Stacking of close-packed layers, with V₂, V₃ and V₄

An infinite stack of close-packed layers has each layer in position A, B or C, unlike the one below. Let δₖ be 1 if layers i − k and i have the same position, and 0 otherwise. The energy is the sum over i of w = V₂δ₂ + V₃δ₃ + V₄δ₄. Bound the least energy per layer, E₀, over all sequences, for (V₂, V₃, V₄) = (6, 6, −5), (4, 1, −1) and (9, 6, 7).

Call a layer h if its two neighbours have the same position, and c otherwise. Then δ₂ = 1 after h, δ₃ = 1 after cc and δ₄ = 1 after chc, hch or hhh. A sequence is a walk v → v′ on 4 states, the last two symbols, and w(x) is the cost of appending x. For any function u, u(v′) − u(v) telescopes, so E₀ ≥ min [w + u(v′) − u(v)] over all steps. Any cycle's mean cost is an upper bound, and the best u reaches the minimum mean cycle.

For (6, 6, −5), no step is cheaper than appending c to ch, so E₀ ≥ −5.

v | w(c) | w(h)
cc | 6 | 6
ch | −5 | 6
hc | 6 | 1
hh | 0 | 1

Write the state as ab, with c = +1 and h = −1. A linear program finds the best polynomial u of each degree.
Degree 1, 2 coefficients: u = −3a/2 gives E₀ ≥ −2. Then no excess Δ = w + u(v′) − u(v) + 2 is negative:

v | u | Δ(c) | Δ(h)
cc | −3/2 | 8 | 8
ch | −3/2 | 0 | 11
hc | 3/2 | 5 | 0
hh | 3/2 | 2 | 3

Δ vanishes along ch → hc → ch, which repeats (ch), the polytype 4H with layers ABCB, so E₀ = (V₂ + 2V₄)/2 = −2. No other cycle ties. A cheapest fault, …(ch) cch (ch)…, pays 5 on hc → cc and 8 on cc → ch, or 13 in all. Now vary V₃ alone. As E₀ is concave, certificates at the crossings and limits (not shown) prove the whole table.

a ground state | E₀ | range
(c) = 3C | V₃ | V₃ ≤ −2
(ch) = 4H | −2 | V₃ ≥ −2

For (4, 1, −1), no step is cheaper than appending c to ch, so E₀ ≥ −1.

v | w(c) | w(h)
cc | 1 | 4
ch | −1 | 4
hc | 1 | 3
hh | 0 | 3

Degree 1, 2 coefficients: u = b gives E₀ ≥ 1. Then no excess Δ = w + u(v′) − u(v) − 1 is negative:

v | u | Δ(c) | Δ(h)
cc | 1 | 0 | 1
ch | −1 | 0 | 3
hc | 1 | 0 | 0
hh | −1 | 1 | 2

Δ vanishes along cc → cc, which repeats (c), the polytype 3C with layers ABC, so E₀ = V₃ = 1. The only other such cycle, (ch) = 4H, shares no state with it, so there is no residual entropy. Now vary V₃ alone.

a ground state | E₀ | range
(c) = 3C | V₃ | V₃ ≤ 1
(ch) = 4H | 1 | V₃ ≥ 1

For (9, 6, 7), no step is cheaper than appending c to hh, so E₀ ≥ 0.

v | w(c) | w(h)
cc | 6 | 9
ch | 7 | 9
hc | 6 | 16
hh | 0 | 16

Karp's algorithm finds the cycle (c) = 3C, which gives E₀ ≤ 6. Gaps are relative to the full range of the energy per layer, from the minimum to the maximum mean cycle, 10.
Degree 1, 2 coefficients: u = 9b/4 gives E₀ ≥ 9/2, a gap of 15%.
Degree 2, 3 coefficients: u = (3a + 9b − 3ab)/4 gives E₀ ≥ 6. Then no excess Δ = w + u(v′) − u(v) − 6 is negative:

v | u | Δ(c) | Δ(h)
cc | 9/4 | 0 | 0
ch | −3/4 | 4 | 0
hc | 9/4 | 0 | 7
hh | −15/4 | 0 | 10

Δ vanishes along cc → cc, which repeats (c), the polytype 3C with layers ABC, so E₀ = V₃ = 6. Other cycles, such as (cchh) = 12R, have no excess either. In all, 5 steps on 4 states lie on such cycles. The largest eigenvalue of their adjacency matrix is the root 1.3803 of x⁴ − x³ − 1, whose logarithm, 0.322, is the residual entropy per layer. Now vary V₄ alone.

a ground state | E₀ | range
(ch) = 4H | (9 + 2V₄)/2 | V₄ ≤ 3/4
(cch) = 6H | (15 + V₄)/3 | 3/4 ≤ V₄ ≤ 3
(c) = 3C | 6 | V₄ ≥ 3